Density-matrix bounds for the pentadienyl anion (C₅H₇⁻) as it twists about C2–C3, (6e, 6o)

The model geometry is planar C2v, with these bond lengths in Å: C1–C2, C4–C5 1.36; C2–C3, C3–C4 1.40; C1–H1, C5–H6 1.08; C1–H2, C5–H7 1.08; C2–H3, C4–H5 1.09; C3–H4 1.09. Angles: C4–C3–C2 124°, C1–C2–C3 128°, H3–C2–C3 116°, H1–C1–C2 122°, H2–C1–C2 122°. Dihedrals: C4–C3–C2–C1 180°, H1–C1–C2–C3 180°. From there the two halves turn rigidly about C2–C3, until the dihedral C1–C2–C3–C4 is θ = 0°, 30°, 60°, 90°, 120°, 150° and 180°. At each point H is the Coulomb Hamiltonian of 6 electrons in the 6 natural orbitals of a singlet CASSCF/6-31G solution, with 16 inner orbitals kept full. This finite model is defined by its integrals in double precision, and its lower bounds say nothing about the continuum.

Orbitals at 180° (main atomic weights):
1: σ(C2–C3); C2 2p 38%, C3 2p 36%
2: π(C2–C3); C3 2p 53%, C2 2p 32%
3: mixed π; C1 2p 63%, C2 2p 16%
4: π*(C1–C2, C2–C3); C2 2p 50%, C1 2p 34%
5: π*(C3–C4, C4–C5); C4 2p 39%, C3 2p 23%, non-valence 20%
6: σ*(C2–C3); C3 2p 29%, C2 2p 26%, C3 2s 22%

E(θ) is H's lowest singlet eigenvalue, in millihartree (mEh) from −193.242 hartree. The correlation energy will mean its depth below the restricted Hartree–Fock solution of H that is reached from Φ, the closed-shell determinant of these orbitals with most weight in that state. How do the lower bounds hold up along this path, and do MP2 or coupled cluster fall below them?

Energy bounds are rounded outwards (lower ones down, upper ones up), and MP2, CCSD and CCSD(T) energies towards E. The bounds' gaps, and the percentages that follow, come from the printed numbers.

⟨H⟩ is linear in the one- and two-electron density matrices (the moments), so its minimum under conditions that every state obeys is a lower bound, here certified in interval arithmetic. The minimizing moments are called the optimum. With annihilators a, occupations n = a†a and their total N, ⟨B†B⟩ ≥ 0 for any linear combination B of monomials aa (D), a†a† (Q) or a†a (G). For aaa (T1) or a†aa (T2), the three-electron terms cancel in ⟨B†B + BB†⟩ ≥ 0. The moments are spin-invariant, and obey the sum rules ⟨X(N − 6)⟩ = ⟨XS_z⟩ = 0 for X = 1 or a†a.

Full CI gives the trial state Ψ, which is numerically exact, so the gaps below are the lower bounds' own slack.
θ | natural occupations | weight of Φ | correlation energy | E ≤
0° | 1.98 1.97 1.94 0.07 0.02 0.02 | 0.95 | 57.9 | −53.320
30° | 1.98 1.97 1.93 0.07 0.02 0.02 | 0.94 | 59.1 | −48.983
60° | 1.98 1.97 1.92 0.08 0.03 0.02 | 0.94 | 62.1 | −35.115
90° | 1.99 1.96 1.91 0.09 0.04 0.01 | 0.93 | 64.8 | −24.971
120° | 1.98 1.97 1.92 0.09 0.03 0.02 | 0.94 | 61.8 | −33.293
150° | 1.98 1.97 1.93 0.07 0.03 0.02 | 0.94 | 59.4 | −51.201
180° | 1.98 1.97 1.93 0.07 0.03 0.02 | 0.94 | 58.9 | −59.559

Lower bounds, with each gap as a share of the correlation energy:
θ | DQ | DQG | DQG+T1 | DQG+T1+T2
0° | −181.6 (222%) | −59.63 (11%) | −54.348 (1.8%) | −53.446 (0.22%)
30° | −177.4 (217%) | −55.60 (11%) | −50.063 (1.8%) | −49.111 (0.22%)
60° | −153.2 (190%) | −40.98 (9.4%) | −36.149 (1.7%) | −35.230 (0.19%)
90° | −141.8 (180%) | −29.18 (6.5%) | −25.825 (1.3%) | −25.048 (0.12%)
120° | −144.5 (180%) | −38.92 (9.1%) | −34.293 (1.6%) | −33.403 (0.18%)
150° | −177.6 (213%) | −57.81 (11%) | −52.256 (1.8%) | −51.326 (0.21%)
180° | −192.5 (226%) | −66.15 (11%) | −60.584 (1.7%) | −59.684 (0.21%)
mean seconds | 0.06 | 0.1 | 0.2 | 1.4

Next is the DQG optimum, uncertified. An eigenvalue is the least value of a condition's mean square over B with coefficients of norm 1 (– if above −10⁻⁵).
θ | DQG gap | largest difference from Ψ's occupations | T1 eigenvalue | T2 eigenvalue | gap closed by T1
0° | 6.31 | 0.010 | −0.0079 | −0.014 | 84%
30° | 6.617 | 0.0099 | −0.0080 | −0.015 | 84%
60° | 5.865 | 0.0068 | −0.0074 | −0.014 | 82%
90° | 4.209 | 0.0031 | −0.0055 | −0.014 | 80%
120° | 5.627 | 0.0064 | −0.0071 | −0.014 | 82%
150° | 6.609 | 0.0096 | −0.0081 | −0.015 | 84%
180° | 6.591 | 0.0099 | −0.0082 | −0.015 | 84%

At 30°, where the DQG gap is largest in mEh, Ψ has the leading weights |222000⟩ 0.943, |220200⟩ 0.029, |202020⟩ 0.0061 (digits are occupations of that point's natural orbitals, in order). The DQG optimum violates T2, for example on orbitals 2 [π(C2–C3, C3–C4)], 3 [π(C1–C2)] and 5 [π*(C3–C4, C4–C5)]. Take B₁ = a†₅↓a₃↑a₂↑ and B₂ = a†₃↓a₅↑a₃↑ (braces are anticommutators).
rounded mean of | Ψ | DQG
{B₁†, B₁} = n₂↑n₃↑(1−n₅↓) + (1−n₂↑)(1−n₃↑)n₅↓ = n₅↓ + n₂↑n₃↑ − n₂↑n₅↓ − n₃↑n₅↓ | 0.9508 | 0.9616
{B₂†, B₂} = n₃↑(1−n₃↓)n₅↑ + (1−n₃↑)n₃↓(1−n₅↑) | 0.0024 | 0.0007
{B₁†, B₂} = [n₃↑ + (1−n₃↑)]a†₂↑a†₃↓a₅↓a₅↑ = a†₂↑a†₃↓a₅↓a₅↑ | 0.0373 | 0.0539
In the last column the cross term's size exceeds the Cauchy–Schwarz limit √(0.9616×0.0007) = 0.0259. For B = B₁ − 12B₂, ⟨B†B + BB†⟩ = 0.9616 + 144×0.0007 − 24×0.0539 = −0.2312, against 0.4012 in Ψ. Alone, this 2×2 block gives E ≥ −55.33, closing 4.1% of the gap.

That optimum also violates T1, for example on orbitals 3 [π(C1–C2)], 4 [π*(C1–C2)] and 5 [π*(C3–C4, C4–C5)]. Take B₁ = a₅↑a₄↓a₄↑ and B₂ = a₅↑a₃↓a₃↑.
rounded mean of | Ψ | DQG
{B₁†, B₁} = n₄↑n₄↓n₅↑ + (1−n₄↑)(1−n₄↓)(1−n₅↑) = 1 − n₄↑ − n₄↓ − n₅↑ + n₄↑n₄↓ + n₄↑n₅↑ + n₄↓n₅↑ | 0.9495 | 0.9636
{B₂†, B₂} = n₃↑n₃↓n₅↑ + (1−n₃↑)(1−n₃↓)(1−n₅↑) | 0.0375 | 0.0295
{B₁†, B₂} = [n₅↑ + (1−n₅↑)]a†₄↑a†₄↓a₃↓a₃↑ = a†₄↑a†₄↓a₃↓a₃↑ | −0.1690 | −0.1760
In the last column the cross term's size exceeds the Cauchy–Schwarz limit √(0.9636×0.0295) = 0.1686. For B = B₁ + 5B₂, ⟨B†B + BB†⟩ = 0.9636 + 25×0.0295 − 10×0.1760 = −0.0589, against 0.1970 in Ψ. Alone, this 2×2 block gives E ≥ −55.54, closing 0.9% of the gap.

At 90°, Ψ has the leading weights |222000⟩ 0.929, |220200⟩ 0.045, |202020⟩ 0.016. The DQG optimum violates T2, for example on orbitals 1 [σ(C2–C3)], 3 [π(C1–C2)], 4 [π*(C1–C2)] and 6 [σ*(C2–C3)]. Take B₁ = a†₄↓a₆↓a₆↑ and B₂ = a†₃↑a₆↑a₁↑.
rounded mean of | Ψ | DQG
{B₁†, B₁} = (1−n₄↓)n₆↑n₆↓ + n₄↓(1−n₆↑)(1−n₆↓) = n₄↓ − n₄↓n₆↑ − n₄↓n₆↓ + n₆↑n₆↓ | 0.0506 | 0.0496
{B₂†, B₂} = n₁↑(1−n₃↑)n₆↑ + (1−n₁↑)n₃↑(1−n₆↑) | 0.0011 | −0.0005
{B₁†, B₂} = −[n₆↑ + (1−n₆↑)]a†₃↑a†₆↓a₄↓a₁↑ = −a†₃↑a†₆↓a₄↓a₁↑ | −0.0048 | −0.0084
The last column's −0.0005 for B₂ is already impossible, and the cross term makes it worse. For B = B₁ + 4B₂, ⟨B†B + BB†⟩ = 0.0496 − 16×0.0005 − 8×0.0084 = −0.0256, against 0.0298 in Ψ. Alone, this 2×2 block, the better of two tried, gives E ≥ −28.93, closing 5.9% of the gap.

At 180°, Ψ has the leading weights |222000⟩ 0.944, |220200⟩ 0.027, |202020⟩ 0.0047. The DQG optimum violates T2, for example on orbitals 2 [π(C2–C3)], 3 [mixed π], 4 [π*(C1–C2, C2–C3)] and 5 [π*(C3–C4, C4–C5)]. Take B₁ = a†₃↓a₅↑a₄↑, B₂ = a†₄↓a₅↑a₃↑ and B₃ = a†₅↓a₄↑a₂↑, with {B₂†, B₃} = 0.
rounded mean of | Ψ | DQG
{B₁†, B₁} = (1−n₃↓)n₄↑n₅↑ + n₃↓(1−n₄↑)(1−n₅↑) = n₃↓ − n₃↓n₄↑ − n₃↓n₅↑ + n₄↑n₅↑ | 0.9526 | 0.9641
{B₂†, B₂} = n₃↑(1−n₄↓)n₅↑ + (1−n₃↑)n₄↓(1−n₅↑) | 0.0357 | 0.0282
{B₃†, B₃} = n₂↑n₄↑(1−n₅↓) + (1−n₂↑)(1−n₄↑)n₅↓ | 0.0348 | 0.0278
{B₁†, B₂} = −[n₅↑ + (1−n₅↑)]a†₄↑a†₄↓a₃↓a₃↑ = −a†₄↑a†₄↓a₃↓a₃↑ | 0.1610 | 0.1676
{B₁†, B₃} = [n₄↑ + (1−n₄↑)]a†₅↑a†₅↓a₃↓a₂↑ = a†₅↑a†₅↓a₃↓a₂↑ | 0.0456 | 0.0660
For B = B₁ − 4B₂ − 2B₃, the last column gives ⟨B†B + BB†⟩ = 0.9641 + 16×0.0282 + 4×0.0278 − 8×0.1676 − 4×0.0660 = −0.0783, against 0.1926 in Ψ. Alone, this 3×3 block gives E ≥ −65.94, closing 3.2% of the gap.

That optimum also violates T1, for example on orbitals 3 [mixed π], 4 [π*(C1–C2, C2–C3)] and 5 [π*(C3–C4, C4–C5)]. Take B₁ = a₅↑a₄↓a₄↑ and B₂ = a₅↑a₃↓a₃↑.
rounded mean of | Ψ | DQG
{B₁†, B₁} = n₄↑n₄↓n₅↑ + (1−n₄↑)(1−n₄↓)(1−n₅↑) = 1 − n₄↑ − n₄↓ − n₅↑ + n₄↑n₄↓ + n₄↑n₅↑ + n₄↓n₅↑ | 0.9503 | 0.9638
{B₂†, B₂} = n₃↑n₃↓n₅↑ + (1−n₃↑)(1−n₃↓)(1−n₅↑) | 0.0336 | 0.0263
{B₁†, B₂} = [n₅↑ + (1−n₅↑)]a†₄↑a†₄↓a₃↓a₃↑ = a†₄↑a†₄↓a₃↓a₃↑ | −0.1610 | −0.1676
In the last column the cross term's size exceeds the Cauchy–Schwarz limit √(0.9638×0.0263) = 0.1592. For B = B₁ + 5B₂, ⟨B†B + BB†⟩ = 0.9638 + 25×0.0263 − 10×0.1676 = −0.0547, against 0.1803 in Ψ. Alone, this 2×2 block gives E ≥ −66.08, closing 1.1% of the gap.

MP2, CCSD (iterated from the CISD amplitudes) and CCSD(T) are floating-point values for the same H, on the restricted Hartree–Fock solution that Φ relaxes to.
θ | HOMO–LUMO gap (hartree) | MP2 | CCSD | CCSD(T)
0° | 0.48 | −36.3 | −52.58 | −53.11
30° | 0.47 | −30.7 | −48.31 | −48.78
60° | 0.46 | −13.6 | −34.72 | −34.971
90° | 0.45 | −0.9 | −24.812 | −24.901
120° | 0.46 | −11.7 | −32.91 | −33.161
150° | 0.47 | −32.7 | −50.53 | −51.006
180° | 0.47 | −42.0 | −58.84 | −59.360
All the values shown lie above the upper bounds, and so above E.

One point's lower bound and another's upper bound enclose E(90°) − E(180°), which the trial energies put at 34.588.
conditions | at least | at most | width over that
DQG | −29.18 − (−59.559) = 30.379 | −24.971 − (−66.15) = 41.179 | 31%
DQG+T1 | −25.825 − (−59.559) = 33.734 | −24.971 − (−60.584) = 35.613 | 5.4%
DQG+T1+T2 | −25.048 − (−59.559) = 34.511 | −24.971 − (−59.684) = 34.713 | 0.58%
DQG+T1 proves that 180° is the lowest of these points in this orbital space, whereas DQG cannot rule out 0°.